# A lower bound from local energies: one Si–Cl σ bond and two lone pairs of dichlorosilane with its Si–Cl3 bond stretched to 2.35 Å

Dichlorosilane (Cl₂H₂Si, SMILES Cl[SiH2]Cl, with its heavy atoms numbered from the left), with its Si–Cl3 bond stretched from 2.01 to 2.35 Å. Its heavy atoms lie in the xy plane. We keep 6 electrons in 4 atom-centred combinations of RHF/6-31G* orbitals, and freeze the other 44. They are 1 = sp(Si→Cl3), 2 = sp(Cl3→Si), 3 = p(Cl3), 4 = pz(Cl3). Only the Coulomb integrals (pp|qq) and the larger exchange integrals (pq|pq) are kept, and the mean field of the others is included in h.

H = Σ h_pq E_pq + ½ Σ (pq|rs) (E_pq E_rs − δ_qr E_ps), where E_pq = a†_p↑ a_q↑ + a†_p↓ a_q↓. It is defined by these rounded integrals, in units of 5 millihartree, with h_pq = h_qp and (pq|rs) = (qp|rs) = (rs|pq). Any others are zero.
h11 = −330, h22 = −570, h33 = −530, h44 = −530, h12 = −42
(11|11) = 85, (11|22) = 63, (11|33) = 50, (11|44) = 50, (22|22) = 119, (22|33) = 95, (22|44) = 95, (33|33) = 102, (33|44) = 91, (44|44) = 103
(23|23) = 8, (24|24) = 8, (34|34) = 6

Proved bounds are rounded outwards, and the gaps between them come from the printed numbers. Means, estimates and other approximate numbers below are rounded one at a time, so a list of them can miss its exact total in the last digit, and one that shows as zero may just be small. The bounds and gains that are used to compare choices come from unrounded coefficients, so a proof with rounded ones can differ from them. Choices that are combined are tuned again together, so their gains do not simply add.

The aim is to bound the lowest energy E with three up and three down electrons from below, using only a guess at the sizes of the ground state's amplitudes.

## A trial state

For an upper bound use a Gutzwiller state ψ. Start from the determinant with these molecular orbitals, given as unnormalized combinations of orbitals 1 to 4:
two electrons in each of (3, 5, 0, 0), (0, 0, 1, 0) and (0, 0, 0, 1)
Expand it in occupations of the original orbitals, and multiply each term by g_p for every doubly occupied p, with g = (0.8, 0.8, 1, 1).
Let z1 be the number of electrons in orbital 1 minus one, m1 its up electrons minus its down electrons, and so on. Summing exactly over the determinants of ψ gives, after rounding,
⟨z⟩ ≈ (−0.39, 0.39, 1.00, 1.00)
⟨z²⟩ ≈ (0.50, 0.50, 1.00, 1.00)
The off-diagonal elements of h contribute −76.004 to its energy and the rest of H −1839.237, both rounded up, so E ≤ −1915.24.

## One square for each pair of determinants

Choose any positive number u_I for each determinant I. If H connects I and J by the element t, take the vector v = u_J |I⟩ ± u_I |J⟩, with the sign of t. The nonnegative operator |t| v v†/(u_I u_J) has that same element, and has |t| u_J/u_I and |t| u_I/u_J on its diagonal. Subtracting one of these for every such pair leaves a diagonal operator, with the values
e_I = H_II − Σ_J |H_IJ| u_J/u_I, summed over J ≠ I.
So E is at least the lowest of these local energies, which is Barta's inequality. The off-diagonal elements of H are the h_pq, for an electron that moves between p and q, and the exchange integrals (pq|pq), for two opposite spins that change places or a pair that moves. Measure the local energies from −1856, the lowest H_II, and write a determinant by what each orbital holds.

Taking every u = 1 gives Gershgorin's bound.

The lowest local energies are those of these determinants, and of any with the same sum:
|0222⟩: 0 − 2·42 = −84
|↑22↓⟩: 15 − 42 = −27
|↑↓22⟩: 20 − 2·42 = −64
So E ≥ −1856 − 84 = −1940. The mean local energy, weighted by u², is about 20.06.
That mean is the energy of u itself when the signs are ignored, so no choice of u can give a bound above it.

## Improving the guess

Raising u for a determinant raises its own local energy and lowers its neighbours'. So u should grow where the local energy is lowest. Take u to be a product of factors g^f, like a Jastrow factor, where each f is a simple function of the occupations. These are the families to try:
- each orbital's charge: z1, z2, z3, z4
- Gutzwiller factors: z1², z2², z3², z4²
- spins across the strong hops: m1 m2
- charges across the strong hops: z1 z2
- both ends of a strong hop charged: z1² z2²
- other pairs of charges: z1 z3, z2 z3, z2 z4, z3 z4
- other coupled spins: m2 m3, m2 m4, m3 m4
A family is promising if it accounts for much of the variation in the local energy. So each round shows the share of its variance, weighted by u², that a least-squares fit gains from the family. But the bound depends only on the lowest local energies, so a family helps only if it tells those determinants from their neighbours. The last column is the lowest local energy with that family added, when all the g are tuned to make it highest (computed, not proved). We take the best by that column, for up to four rounds. After each choice we tune the g with a preference for values near 1, round them, and then adjust them in steps of 0.01 to raise the bound. That preference, as well as the rounding, can leave the bound below the value in the table.

## Round 1

| family | share of the variance | lowest local energy |
| --- | --- | --- |
| each orbital's charge | 96% | −66.3 |
| Gutzwiller factors | 63% | −74.6 |
| spins across the strong hops | 25% | −74.6 |
| charges across the strong hops | 51% | −74.6 |
| both ends of a strong hop charged | 21% | −74.6 |
| other pairs of charges | 79% | −66.3 |
| other coupled spins | 40% | −84.0 |

Take each orbital's charge. Tuning, rounding and adjusting the g gives
u = 0.89^(z1) · 1.13^(z2)

The lowest local energies are those of these determinants, and of any with the same sum, where the ratios are shown rounded:
|0222⟩: 0 − 84·0.7876 ≈ −66.16
|↑22↓⟩: 15 − 42·0.7876 ≈ −18.08
|↑↓22⟩: 20 − 42·1.2697 − 42·0.7876 ≈ −66.41
So E ≥ −1856 − 66.41 = −1922.41. The mean local energy, weighted by u², is about 12.97.

## Round 2

| family | share of the variance | lowest local energy |
| --- | --- | --- |
| Gutzwiller factors | 5% | −59.4 |
| spins across the strong hops | 0% | −59.4 |
| charges across the strong hops | 0% | −59.4 |
| both ends of a strong hop charged | 4% | −59.4 |
| other pairs of charges | 2% | −66.3 |
| other coupled spins | 0% | −66.3 |

Take Gutzwiller factors. Tuning, rounding and adjusting the g gives
u = 0.52^(z1) · 0.88^(z2) · 1.48^(z3) · 1.48^(z4) · 0.91^(z1²) · 0.91^(z2²)

The lowest local energies are those of these determinants, and of any with the same sum, where the ratios are shown rounded:
|0222⟩: 0 − 84·0.7136 ≈ −59.94
|↑↓22⟩: 20 − 42·1.4014 − 42·0.4893 ≈ −59.41
|2022⟩: 118 − 84·2.0436 − 16·0.3535 ≈ −59.32
So E ≥ −1856 − 59.95 = −1915.95. The mean local energy, weighted by u², is about −40.77.

## Round 3

| family | share of the variance | lowest local energy |
| --- | --- | --- |
| spins across the strong hops | 1% | −59.4 |
| charges across the strong hops | 1% | −59.4 |
| both ends of a strong hop charged | 1% | −59.4 |
| other pairs of charges | 1% | −59.4 |
| other coupled spins | 1% | −59.4 |

None of these beats the previous table's best by more than 2 millihartree, so stop.

## Where the slack is

The bound is about 0.71 below the upper bound. In ψ the squares account for 0.40 of that, and local energies above the lowest for 0.31. A perfect u would give about −1915.38 (computed, not proved), which is the lowest energy if every off-diagonal element of H is made negative. That is E itself, to these digits, so the fermions' signs cost nothing here.

## Result

So −1915.95 ≤ E ≤ −1915.24 is proved for this Hamiltonian. The window is 0.71 wide (about 3.5 millihartree). Diagonalizing in floating point gives E ≈ −1915.38, which isn't part of the proof.

# The same method for one Si–Cl σ bond and two lone pairs of dichlorosilane with its Si–Cl3 bond stretched to 2.75 Å

Dichlorosilane (Cl₂H₂Si, SMILES Cl[SiH2]Cl, with its heavy atoms numbered from the left), with its Si–Cl3 bond stretched from 2.01 to 2.75 Å. Its heavy atoms lie in the xy plane. We keep 6 electrons in 4 atom-centred combinations of RHF/6-31G* orbitals, and freeze the other 44. They are 1 = p(Si→Cl3), 2 = sp(Cl3→Si), 3 = p(Cl3), 4 = pz(Cl3). Only the Coulomb integrals (pp|qq) and the larger exchange integrals (pq|pq) are kept, and the mean field of the others is included in h.

H = Σ h_pq E_pq + ½ Σ (pq|rs) (E_pq E_rs − δ_qr E_ps), where E_pq = a†_p↑ a_q↑ + a†_p↓ a_q↓. It is defined by these rounded integrals, in units of 5 millihartree, with h_pq = h_qp and (pq|rs) = (qp|rs) = (rs|pq). Any others are zero.
h11 = −282, h22 = −530, h33 = −518, h44 = −518, h12 = −27
(11|11) = 80, (11|22) = 52, (11|33) = 43, (11|44) = 43, (22|22) = 106, (22|33) = 91, (22|44) = 91, (33|33) = 103, (33|44) = 91, (44|44) = 103
(23|23) = 7, (24|24) = 7, (34|34) = 6

The aim is to bound the lowest energy E with three up and three down electrons from below, using only a guess at the sizes of the ground state's amplitudes.

## A trial state

For an upper bound use a Gutzwiller state ψ. Start from the determinant with these molecular orbitals, given as unnormalized combinations of orbitals 1 to 4:
two electrons in each of (1, 2, 0, 0), (0, 0, 1, 0) and (0, 0, 0, 1)
Expand it in occupations of the original orbitals, and multiply each term by g_p for every doubly occupied p, with g = (0.7, 0.7, 1, 1).
Summing exactly over the determinants of ψ gives, after rounding,
⟨z⟩ ≈ (−0.45, 0.45, 1.00, 1.00)
⟨z²⟩ ≈ (0.51, 0.51, 1.00, 1.00)
The off-diagonal elements of h contribute −46.29 to its energy and the rest of H −1756.74, both rounded up, so E ≤ −1803.03.

## One square for each pair of determinants

The off-diagonal elements of H are the h_pq, for an electron that moves between p and q, and the exchange integrals (pq|pq), for two opposite spins that change places or a pair that moves. Measure the local energies from −1768, the lowest H_II, and write a determinant by what each orbital holds.

Taking every u = 1 gives Gershgorin's bound.

The lowest local energies are those of these determinants, and of any with the same sum:
|0222⟩: 0 − 2·27 = −54
|↑22↓⟩: 15 − 27 = −12
|↑↓22⟩: 16 − 2·27 = −38
So E ≥ −1768 − 54 = −1822. The mean local energy, weighted by u², is about 37.88.

## Improving the guess

Take u to be a product of factors g^f, like a Jastrow factor, where each f is a simple function of the occupations. These are the families to try:
- each orbital's charge: z1, z2, z3, z4
- Gutzwiller factors: z1², z2², z3², z4²
- spins across the strong hops: m1 m2
- charges across the strong hops: z1 z2
- both ends of a strong hop charged: z1² z2²
- other pairs of charges: z1 z3, z2 z3, z2 z4, z3 z4
- other coupled spins: m2 m3, m2 m4, m3 m4
The last column is the lowest local energy with that family added, when all the g are tuned to make it highest (computed, not proved).

## Round 1

| family | share of the variance | lowest local energy |
| --- | --- | --- |
| each orbital's charge | 94% | −40.3 |
| Gutzwiller factors | 66% | −46.6 |
| spins across the strong hops | 23% | −46.6 |
| charges across the strong hops | 44% | −46.6 |
| both ends of a strong hop charged | 21% | −46.6 |
| other pairs of charges | 77% | −40.3 |
| other coupled spins | 41% | −54.0 |

Take each orbital's charge. Tuning, rounding and adjusting the g gives
u = 0.86^(z1) · 1.15^(z2)

The lowest local energies are those of these determinants, and of any with the same sum, where the ratios are shown rounded:
|0222⟩: 0 − 54·0.7478 ≈ −40.38
|↑22↓⟩: 15 − 27·0.7478 ≈ −5.19
|↑↓22⟩: 16 − 27·1.337 − 27·0.748 ≈ −40.30
So E ≥ −1768 − 40.39 = −1808.39. The mean local energy, weighted by u², is about 27.95.

## Round 2

| family | share of the variance | lowest local energy |
| --- | --- | --- |
| Gutzwiller factors | 9% | −35.2 |
| spins across the strong hops | 1% | −35.2 |
| charges across the strong hops | 1% | −35.2 |
| both ends of a strong hop charged | 6% | −35.2 |
| other pairs of charges | 3% | −40.3 |
| other coupled spins | 1% | −40.3 |

Take Gutzwiller factors. Tuning, rounding and adjusting the g gives
u = 0.52^(z1) · 1.03^(z2) · 1.36^(z3) · 1.36^(z4) · 0.87^(z1²) · 0.88^(z2²)

The lowest local energies are those of these determinants, and of any with the same sum, where the ratios are shown rounded:
|0222⟩: 0 − 54·0.6594 ≈ −35.61
|↑↓22⟩: 16 − 27·1.516 − 27·0.387 ≈ −35.38
|2022⟩: 114 − 54·2.5872 − 14·0.5736 ≈ −33.74
So E ≥ −1768 − 35.61 = −1803.61. The mean local energy, weighted by u², is about −16.50.

## Round 3

| family | share of the variance | lowest local energy |
| --- | --- | --- |
| spins across the strong hops | 1% | −35.2 |
| charges across the strong hops | 1% | −35.2 |
| both ends of a strong hop charged | 1% | −35.2 |
| other pairs of charges | 1% | −35.2 |
| other coupled spins | 1% | −35.2 |

None of these beats the previous table's best by more than 2 millihartree, so stop.

## Where the slack is

The bound is about 0.58 below the upper bound. In ψ the squares account for 0.40 of that, and local energies above the lowest for 0.17. Rounding accounts for the remaining 0.01. A perfect u would give about −1803.22 (computed, not proved), which is the lowest energy if every off-diagonal element of H is made negative. The rest of the way to E is the price of ignoring the signs, which can't all be favourable around every loop of moves.

## Result

So −1803.61 ≤ E ≤ −1803.03 is proved for this Hamiltonian. The window is 0.58 wide (about 2.9 millihartree). Diagonalizing in floating point gives E ≈ −1803.21, which isn't part of the proof.

# The same method for one Si–Cl σ bond and two lone pairs of dichlorosilane with its Si–Cl3 bond stretched to 3.90 Å

Dichlorosilane (Cl₂H₂Si, SMILES Cl[SiH2]Cl, with its heavy atoms numbered from the left), with its Si–Cl3 bond stretched from 2.01 to 3.90 Å. Its heavy atoms lie in the xy plane. We keep 6 electrons in 4 atom-centred combinations of RHF/6-31G* orbitals, and freeze the other 44. They are 1 = p(Si→Cl3), 2 = p(Cl3→Si), 3 = p(Cl3), 4 = pz(Cl3). Only the Coulomb integrals (pp|qq) and the larger exchange integrals (pq|pq) are kept, and the mean field of the others is included in h.

H = Σ h_pq E_pq + ½ Σ (pq|rs) (E_pq E_rs − δ_qr E_ps), where E_pq = a†_p↑ a_q↑ + a†_p↓ a_q↓. It is defined by these rounded integrals, in units of 5 millihartree, with h_pq = h_qp and (pq|rs) = (qp|rs) = (rs|pq). Any others are zero.
h11 = −203, h22 = −488, h33 = −502, h44 = −502, h12 = −11
(11|11) = 74, (11|22) = 34, (11|33) = 30, (11|44) = 30, (22|22) = 95, (22|33) = 88, (22|44) = 88, (33|33) = 103, (33|44) = 91, (44|44) = 103
(23|23) = 5, (24|24) = 5, (34|34) = 6

The aim is to bound the lowest energy E with three up and three down electrons from below, using only a guess at the sizes of the ground state's amplitudes.

## A trial state

For an upper bound use a Gutzwiller state ψ. Start from the determinant with these molecular orbitals, given as unnormalized combinations of orbitals 1 to 4:
two electrons in each of (2, 5, 0, 0), (0, 0, 1, 0) and (0, 0, 0, 1)
Expand it in occupations of the original orbitals, and multiply each term by g_p for every doubly occupied p, with g = (0.5, 0.5, 1, 1).
Summing exactly over the determinants of ψ gives, after rounding,
⟨z⟩ ≈ (−0.42, 0.42, 1.00, 1.00)
⟨z²⟩ ≈ (0.44, 0.44, 1.00, 1.00)
The off-diagonal elements of h contribute −17.709 to its energy and the rest of H −1644.723, both rounded up, so E ≤ −1662.43.

## One square for each pair of determinants

The off-diagonal elements of H are the h_pq, for an electron that moves between p and q, and the exchange integrals (pq|pq), for two opposite spins that change places or a pair that moves. Measure the local energies from −1647, the lowest H_II, and write a determinant by what each orbital holds.

Taking every u = 1 gives Gershgorin's bound.

The lowest local energies are those of these determinants, and of any with the same sum:
|0222⟩: 0 − 2·11 = −22
|↑↓22⟩: 2 − 2·11 = −20
|↑22↓⟩: 7 − 11 = −4
So E ≥ −1647 − 22 = −1669. The mean local energy, weighted by u², is about 51.56.

## Improving the guess

Take u to be a product of factors g^f, like a Jastrow factor, where each f is a simple function of the occupations. These are the families to try:
- each orbital's charge: z1, z2, z3, z4
- Gutzwiller factors: z1², z2², z3², z4²
- spins across the strong hops: m1 m2
- charges across the strong hops: z1 z2
- both ends of a strong hop charged: z1² z2²
- other pairs of charges: z1 z3, z2 z3, z2 z4, z3 z4
- other coupled spins: m2 m3, m2 m4, m3 m4
The last column is the lowest local energy with that family added, when all the g are tuned to make it highest (computed, not proved).

## Round 1

| family | share of the variance | lowest local energy |
| --- | --- | --- |
| each orbital's charge | 90% | −20.1 |
| Gutzwiller factors | 74% | −21.0 |
| spins across the strong hops | 23% | −21.0 |
| charges across the strong hops | 33% | −21.0 |
| both ends of a strong hop charged | 22% | −21.0 |
| other pairs of charges | 72% | −20.1 |
| other coupled spins | 42% | −22.0 |

Take each orbital's charge. Tuning, rounding and adjusting the g gives
u = 0.96^(z1) · 1.06^(z2)

The lowest local energies are those of these determinants, and of any with the same sum, where the ratios are shown rounded:
|0222⟩: 0 − 22·0.90566 ≈ −19.92
|↑↓22⟩: 2 − 11·1.10 − 11·0.91 ≈ −20.11
|↑22↓⟩: 7 − 11·0.9057 ≈ −2.96
So E ≥ −1647 − 20.11 = −1667.11. The mean local energy, weighted by u², is about 48.53.

## Round 2

| family | share of the variance | lowest local energy |
| --- | --- | --- |
| Gutzwiller factors | 12% | −15.6 |
| spins across the strong hops | 1% | −15.6 |
| charges across the strong hops | 1% | −15.6 |
| both ends of a strong hop charged | 6% | −15.6 |
| other pairs of charges | 4% | −20.1 |
| other coupled spins | 1% | −20.1 |

Take Gutzwiller factors. Tuning, rounding and adjusting the g gives
u = 0.54^(z1) · 1.4^(z2) · 1.15^(z3) · 1.15^(z4) · 0.73^(z1²) · 0.74^(z2²)

The lowest local energies are those of these determinants, and of any with the same sum, where the ratios are shown rounded:
|0222⟩: 0 − 22·0.714 ≈ −15.71
|↑↓22⟩: 2 − 11·1.401 − 11·0.208 ≈ −15.70
|2022⟩: 105 − 22·4.79932 − 10·1.48204 ≈ −15.41
So E ≥ −1647 − 15.71 = −1662.71. The mean local energy, weighted by u², is about 3.13.

## Round 3

| family | share of the variance | lowest local energy |
| --- | --- | --- |
| spins across the strong hops | 1% | −15.6 |
| charges across the strong hops | 1% | −15.6 |
| both ends of a strong hop charged | 1% | −15.6 |
| other pairs of charges | 1% | −15.6 |
| other coupled spins | 1% | −15.6 |

None of these beats the previous table's best by more than 2 millihartree, so stop.

## Where the slack is

The bound is about 0.28 below the upper bound. In ψ the squares account for 0.27 of that, and local energies above the lowest for 0.01. A perfect u would give about −1662.56 (computed, not proved), which is the lowest energy if every off-diagonal element of H is made negative. That is E itself, to these digits, so the fermions' signs cost nothing here.

## Result

So −1662.71 ≤ E ≤ −1662.43 is proved for this Hamiltonian. The window is 0.28 wide (about 1.4 millihartree). Diagonalizing in floating point gives E ≈ −1662.56, which isn't part of the proof.